Cutting [6]dendralene into fragments: lower bounds in the extended Hubbard model

The molecule is C₁₂H₁₄, with the SMILES C=CC(=C)C(=C)C(=C)C(=C)C=C. Its 12 carbons, numbered in that order, have one π orbital each, and the 11 bonds are 1–2–3–4, 5–6, 7–8, 9–10, 11–12, 3–5, 5–7, 7–9 and 9–11. The Hamiltonian is H = −t Σ hᵢⱼ + U Σ nᵢ↑nᵢ↓ + V Σ (nᵢ − 1)(nⱼ − 1), where hᵢⱼ = Σσ (c†ᵢσ cⱼσ + h.c.) hops along a bond. Here t = 1, U = 4 and V = 1.5 on the bonds, so energies are in units of t.

We bound E₀, the lowest energy of this finite lattice model with 12 π electrons, using interacting pieces of at most six atoms.

Bounds are rounded outwards (lower ones down, upper ones up). Gaps and percentages come from the printed numbers.

From above, the best determinant found, which breaks spin symmetry with |n↑ − n↓| up to 0.76, gives −6.986 and a Lanczos vector of spin 0 over 853,776 determinants gives E₀ ≤ −8.299, with a hopping energy of −12.4. For a lower bound, put xᵢ = nᵢ − 1 and qᵢ = xᵢ²/2. Since Σxᵢ = 0, the on-site terms equal 4Σqᵢ. If H is cut into pieces, E₀ is at least the sum of their lowest eigenvalues, each taken over all electron numbers N and spins S (Anderson's bound).

Start with the stars (an atom and its neighbours). A piece that lies inside a larger one is dropped. Each term is shared equally among those of the six pieces that contain it. Like pieces share a row.

piece | how many | N, S | energy ≥
−h₁₂ − (1/2)h₂₃ + 4q₁ + 2q₂ + (4/3)q₃ + (3/2)x₁x₂ + (3/4)x₂x₃ | 2 | 3, 1/2 | −1.5380
−(1/2)(h₂₃ + h₃₅) − h₃₄ + 2q₂ + (4/3)(q₃ + q₅) + 4q₄ + (3/4)(x₂x₃ + x₃x₅) + (3/2)x₃x₄ | 2 | 4, 1 | −1.8057
−(1/2)(h₃₅ + h₅₇) − h₅₆ + (4/3)(q₃ + q₅ + q₇) + 4q₆ + (3/4)(x₃x₅ + x₅x₇) + (3/2)x₅x₆ | 2 | 4, 1 | −1.8335

So E₀ ≥ −2×1.5380 − 2×1.8057 − 2×1.8335 = −10.3544. The pieces' ground states disagree: ⟨h₂₃⟩ is 0.61 in {2, 3, 4, 5} but 0.68 in {1, 2, 3} (the symmetry-averaged trial state has 0.67), and ⟨q₃⟩ is 0.042 in {1, 2, 3} but 0.204 in {2, 3, 4, 5} (the trial state has 0.162). Moving a little of a term to the piece where it contributes the higher energy raises the sum.

The next table tunes the shares, then adds a free-electron piece that spans the whole graph (its minimum is −Σ|one-electron levels|), and then lets overlapping pieces trade terms Sᵢ·Sⱼ, xᵢxⱼ and longer hops that cancel in the sum.

pieces | how many | atoms in each | equal | tuned | free piece | trades | gap/hopping energy | seconds
bonds | 11 | 2 | −18.865 | −18.568 | −12.546 | −12.546 | 34% | 0.7
stars | 6 | 3–4 | −10.355 | −8.636 | −8.636 | −8.636 | 2.7% | 0.8
connected triples | 14 | 3 | −12.283 | −10.451 | −10.072 | −10.065 | 14% | 1.7
connected sets of four | 20 | 4 | −12.251 | −8.636 | −8.636 | −8.605 | 2.5% | 7.2
bonds with all their neighbours | 5 | 5–6 | −9.915 | −8.431 | −8.431 | −8.390 | 0.73% | 14

For the bonds with all their neighbours, the three steps remove 92%, 0% and 3% of the equal shares' gap.

Here is a whole certificate on the bonds with all their neighbours, with the shares from the column “trades” rounded. Copies are images under the symmetry (1↔12, 2↔11, 3↔9, 4↔10, 5↔7, 6↔8). A piece's slack is its mean in the symmetry-averaged trial state less its bound.

piece | copies | N, S | energy ≥ | slack
−0.99h₁₂ − 0.76h₂₃ − 0.41h₃₄ − 0.27h₃₅ + 4q₁ + 3.95q₂ + 2.7q₃ + 2.45q₄ + 0.05q₅ + 1.5x₁x₂ + 1.17x₂x₃ + 0.16x₂x₄ − 0.16x₂x₅ + 1.29x₃x₄ + 0.29x₃x₅ − 0.05x₄x₅ − 0.3S₂·S₃ − 0.22S₂·S₄ − 0.15S₂·S₅ − 0.32S₃·S₄ − 0.13S₃·S₅ + 0.18S₄·S₅ | 2 | 5, 1/2 | −1.634 | 0.010
−0.23h₂₃ − 0.01(h₂₇ + h₄₇) − 0.58h₃₄ − 0.46h₃₅ − 0.57h₅₆ − 0.26h₅₇ + 0.05q₂ + 1.27q₃ + 1.55q₄ + 1.99q₅ + 2.19q₆ + 0.03q₇ + 0.33x₂x₃ − 0.16x₂x₄ + 0.16x₂x₅ + 0.21x₃x₄ + 0.93x₃x₅ + 0.08x₃x₆ − 0.05x₃x₇ + 0.05x₄x₅ + 0.59x₅x₆ + 0.25x₅x₇ − 0.23x₆x₇ + 0.3S₂·S₃ + 0.22S₂·S₄ + 0.15S₂·S₅ + 0.32S₃·S₄ + 0.08S₃·S₅ − 0.1S₃·S₆ − 0.04S₃·S₇ − 0.18S₄·S₅ − 0.13S₅·S₆ − 0.01S₅·S₇ + 0.03S₆·S₇ | 2 | 6, 0 | −1.771 | 0.022
−0.26(h₃₅ + h₇₉) − 0.01(h₃₈ + h₆₈ + h₆₉) − 0.02h₃₉ − 0.42(h₅₆ + h₇₈) − 0.48h₅₇ + 0.03(q₃ + q₉) + 1.93(q₅ + q₇) + 1.81(q₆ + q₈) + 0.28(x₃x₅ + x₇x₉) − 0.08(x₃x₆ + x₈x₉) + 0.05(x₃x₇ + x₅x₉) + 0.91(x₅x₆ + x₇x₈) + x₅x₇ + 0.23(x₅x₈ + x₆x₇) + 0.05(S₃·S₅ + S₇·S₉) + 0.1(S₃·S₆ + S₈·S₉) + 0.04(S₃·S₇ + S₅·S₉) + 0.13(S₅·S₆ + S₇·S₈) + 0.02S₅·S₇ − 0.03(S₅·S₈ + S₆·S₇) | 1 | 6, 0 | −1.450 | 0.022
−0.01(h₁₂ + h₂₃ + h₃₄ + h₃₅ + h₅₆ + h₇₈ + h₇₉ + h₉,₁₀ + h₉,₁₁ + h₁₁,₁₂) + 0.01(h₂₇ + h₃₈ + h₄₇ + h₅,₁₀ + h₅,₁₁ + h₆₈ + h₆₉) + 0.02h₃₉ | 1 | free | −0.163 | 0.036

So E₀ ≥ −2×1.634 − 2×1.771 − 1.450 − 0.163 = −8.423. The slacks of all copies add up to 0.122, which is this certificate's gap up to rounding, and 36% of that lies in the piece on {2, 3, 4, 5, 6, 7} and its image. The best entry in the table of all the cuts gives −8.390 ≤ E₀ ≤ −8.299.